Exactly solvable pieces for the spin-3/2 Heisenberg model on a 1/8-depleted face-centred cubic lattice, J = (1, 1)

Spins 3/2 sit on an infinite face-centred cubic lattice with 1/8 of its sites removed. Its 3D cell has seven sites (A, B1 to B6), and B2(0,1,1) is B2 shifted by (0,1,1) cells. Each cell's 36 bonds form two symmetry classes:
class 1, J₁ = 1: B1–B2, B1–B2(0,1,1), B1–B3, B1–B3(0,1,0), B1–B4, B1–B4(1,0,0), B1–B6, B1–B6(1,0,1), B2–B3, B2–B3(0,0,−1), B2–B5, B2–B5(1,0,0), B2–B6, B2–B6(1,−1,0), B3–B4, B3–B4(1,−1,0), B3–B5, B3–B5(1,0,1), B4–B5, B4–B5(0,1,1), B4–B6, B4–B6(0,0,1), B5–B6, B5–B6(0,−1,0) (making a connected net)
class 2, J₂ = 1: A–B1(−1,0,0), A–B1(0,−1,0), A–B2(−1,0,0), A–B2(0,0,1), A–B3, A–B3(−1,0,0), A–B4, A–B4(0,−1,0), A–B5, A–B5(0,0,1), A–B6(0,−1,0), A–B6(0,0,1) (making a connected net)
H = Σ J Sᵢ·Sⱼ counts each bond once, with ħ = 1. Bound the ground-state energy per site, e.

Decimal bounds are rounded outwards (lower ones down, upper ones up). Gaps and percentages come from the printed numbers.

Let cₖ be the mean of ⟨S·S⟩ over class k. The classes have 24/7 and 12/7 bonds per site, so e = (24/7)c₁ + (12/7)c₂. An operator inequality on a small piece, averaged over its symmetry copies, constrains c₁ and c₂ in any state. Minimizing e under such constraints gives a lower bound. A piece's sites are numbered as listed, and a sum of spins shares its letter with its quantum number.

Single bonds allow −15/4 ≤ c₁, c₂ ≤ 9/4, so e ≥ −135/7, with the optimum c = (−15/4, −15/4).

Stars.
(a) On the ten-arm star {B1, B2, B3, B4, B6, A(1,0,0), A(0,1,0), B3(0,1,0), B4(1,0,0), B2(0,1,1), B6(1,0,1)}, K = S₂+…+S₁₁ and T = S₁+K give S₁·K = (1/2)T(T+1) − (1/2)K(K+1) − 15/8, with minimum −24 at (K, T) = (15, 27/2) (next −45/2 at (14, 25/2), then −21 at (13, 23/2)). Its bonds 1–2, 1–3, 1–4, 1–5, 1–8, 1–9, 1–10, 1–11 (class 1) and 1–6, 1–7 (class 2) give 8c₁ + 2c₂ ≥ −24, which the last optimum's −75/2 violates.
(b) On the twelve-arm star {A, B3, B4, B5, B1(−1,0,0), B1(0,−1,0), B2(−1,0,0), B2(0,0,1), B3(−1,0,0), B4(0,−1,0), B5(0,0,1), B6(0,−1,0), B6(0,0,1)}, K = S₂+…+S₁₃ and T = S₁+K give S₁·K = (1/2)T(T+1) − (1/2)K(K+1) − 15/8, with minimum −57/2 at (K, T) = (18, 33/2) (next −27 at (17, 31/2), then −51/2 at (16, 29/2)). Its twelve bonds of class 2 give 12c₂ ≥ −57/2, which the last optimum's −45 violates.
By (a) and (b), e = (3/7)(8c₁ + 2c₂) + (1/14)(12c₂) ≥ −72/7 − 57/28 = −345/28, now at c = (−77/32, −19/8).

Simplices.
(c) On the triangle {B1, B2, B3}, T = S₁+S₂+S₃ gives S₁·S₂ + S₁·S₃ + S₂·S₃ = (1/2)T(T+1) − 45/8, with minimum −21/4 at T = 1/2 (next −15/4 at 3/2, then −5/4 at 5/2). Its three bonds of class 1 give 3c₁ ≥ −21/4, which the last optimum's −231/32 violates.
(d) On the tetrahedron {B1, B2, B3, A(1,0,0)}, T = S₁+S₂+S₃+S₄ gives S₁·S₂ + S₁·S₃ + S₁·S₄ + S₂·S₃ + S₂·S₄ + S₃·S₄ = (1/2)T(T+1) − 15/2, with minimum −15/2 at T = 0 (next −13/2 at 1, then −9/2 at 2). Its bonds 1–2, 1–3, 2–3 (class 1) and 1–4, 2–4, 3–4 (class 2) give 3c₁ + 3c₂ ≥ −15/2, which the last optimum's −459/32 violates.
By (c) and (d), e = (4/7)(3c₁) + (4/7)(3c₁ + 3c₂) ≥ −3 − 30/7 = −51/7, now at c = (−7/4, −3/4).

Complete multipartite pieces.
(e) On the square pyramid {B1, B2, B4, B3, B6}, K = S₂+S₃, L = S₄+S₅ and T = S₁+K+L give S₁·K + S₁·L + K·L = (1/2)T(T+1) − (1/2)L(L+1) − (1/2)K(K+1) − 15/8, with minimum −27/2 at (K, L, T) = (3, 3, 1/2) (next −12 at (3, 3, 3/2)). Its eight bonds of class 1 give 8c₁ ≥ −27/2, which the last optimum's −14 violates.
By (d) and (e), e = (4/7)(3c₁ + 3c₂) + (3/14)(8c₁) ≥ −30/7 − 81/28 = −201/28, now at c = (−27/16, −13/16).

Pieces with weighted inner bonds.
(f) On the 6-site piece {A, B3, B4, B5, B1(0,−1,0), B2(0,0,1)}, K = S₁+S₂, L = S₃+S₄, M = S₅+S₆, N = L+M and T = K+N give 2K·N + 2S₅·S₆ + 2S₃·S₄ + 3S₁·S₂ = T(T+1) − N(N+1) + M(M+1) + L(L+1) + (1/2)K(K+1) − 105/4, with minimum −105/4 at (K, L, M, N, T) = (0, 0, 0, 0, 0), (3, 2, 2, 4, 1), (3, 2, 3, 5, 2) and (3, 3, 3, 6, 3) (next −101/4), up to swapping like groups of sites. Its six class-1 and five class-2 bonds, counted with their weights, give 12c₁ + 11c₂ ≥ −105/4, which the last optimum's −467/16 violates.
(g) On the 9-site piece {B1, B2, B4, B3, B6, B3(0,1,0), B6(1,0,1), B4(1,0,0), B2(0,1,1)}, K = S₂+S₃, L = S₄+S₅, M = K+L, N = S₆+S₇, P = S₈+S₉, Q = N+P, R = M+Q and T = S₁+R give 8S₁·R + 3N·P + 3K·L = 4T(T+1) − 4R(R+1) + (3/2)Q(Q+1) − (3/2)P(P+1) − (3/2)N(N+1) + (3/2)M(M+1) − (3/2)L(L+1) − (3/2)K(K+1) − 15, with minimum −120 at (K, L, M, N, P, Q, R, T) = (3, 3, 3, 3, 3, 3, 6, 9/2), (3, 3, 3, 3, 3, 4, 7, 11/2) and (3, 3, 4, 3, 3, 4, 8, 13/2) (next −117), up to swapping like groups of sites. Its 16 bonds of class 1, counted with their weights, give 88c₁ ≥ −120, which the last optimum's −297/2 violates.
By (f) and (g), e = (12/77)(12c₁ + 11c₂) + (15/847)(88c₁) ≥ −45/11 − 1800/847 = −5265/847, now at c = (−15/11, −435/484).

Trial states give upper bounds.
Point the spins in a plane, with A at 0°, B1 at 165°, B2 at 255°, B3 at 45°, B4 at 255°, B5 at 165°, B6 at 45° in every cell. Then c₁ = (3/4)cos 90° + (3/4)cos 120° + (3/4)cos 150° and c₂ = (3/4)cos 45° + (3/4)cos 105° + (3/4)cos 165°, so e ≤ −4.1781.
Put B2, B3, B4 and B6 down and A, B1 and B5 up in every cell. Then 16 of 24 and 8 of 12 bonds are antiparallel, so c = (−3/4, −3/4) and e ≤ −27/7 < −3.8571.
On each antiparallel bond, with i up and j down, now apply exp(−2iθ SˣᵢSʸⱼ), and write s = sin θ, u = cos θ. These gates commute, and a partner of spin S shortens a site's mean spin by u^(2S). Summing 2S over a site's partners gives m = 24 (A, B1, B5) and 18 (B2, B3, B4, B6). With g = uᵐ⁻¹, a gated bond's ⟨S·S⟩ is multiplied by gᵢgⱼ + s(gᵢ + gⱼ), and any other's by u^(2S) for each partner that its ends don't share:
  c₁ = (3/4)u¹⁸ − (3/2)u⁴⁰ − (3/2)su¹⁷ − (3/2)su²³
  c₂ = (3/4)u²⁴ − (3/2)u⁴⁰ − (3/2)su¹⁷ − (3/2)su²³
At s = 0.06, c ≈ (−0.8432, −0.8510) and e ≤ −4.3498.

Each row keeps the pieces above it, except in the last column. Gaps run from the exact fractions above to the −4.3498 of the gated state, relative to its magnitude.
pieces added | inequalities kept for these pieces (the strongest for each left side) | e ≥ | gap | e ≥ from these and single bonds
single bonds | 4 | −19.2858 | 343% | −19.2858
stars | 7 | −12.3215 | 183% | −12.3215
simplices | 3 | −7.2858 | 67% | −7.2858
complete multipartite pieces | 3 | −7.1786 | 65% | −8.6786
pieces with weighted inner bonds | 185 | −6.2161 | 43% | −6.2161
The last column also rests on:
  4c₁ + 4c₂ ≥ −27/2, from equal weights on the square pyramid {A(1,0,0), B1, B5(1,0,0), B2, B4(1,0,0)}
  for complete multipartite pieces, e = (3/7)(4c₁ + 4c₂) + (3/14)(8c₁) ≥ −81/14 − 81/28 = −243/28
Of the inequalities kept in all rows together, 190 aren't printed above, as no bound in the table needs them.

So −6.2161 ≤ e ≤ −4.3498. The gated state leaves slack 6.7706 in (f) and 45.7984 in (g). Multiplied by 12/77 and 15/847, that is 57% and 43% of the gap of 1.8663. With e ≤ −4.3498, single bonds and the lettered inequalities force −1.364 ≤ c₁ ≤ −0.166; −2.206 ≤ c₂ ≤ 0.190.

Varying J₂ alone also uses:
  9c₁ + 15c₂ ≥ −30, from weights 5 (1–2, 1–3, 1–4) and 3 (2–3, 2–4, 3–4) on the tetrahedron {A, B3, B4, B5}
The bound is then a broken line:
J₂ | optimal c | e ≥
0 to 11/6 | (−15/11, −435/484) | −360/77 − (1305/847)J₂
11/6 to 2 | (−85/108, −55/36) | −170/63 − (55/21)J₂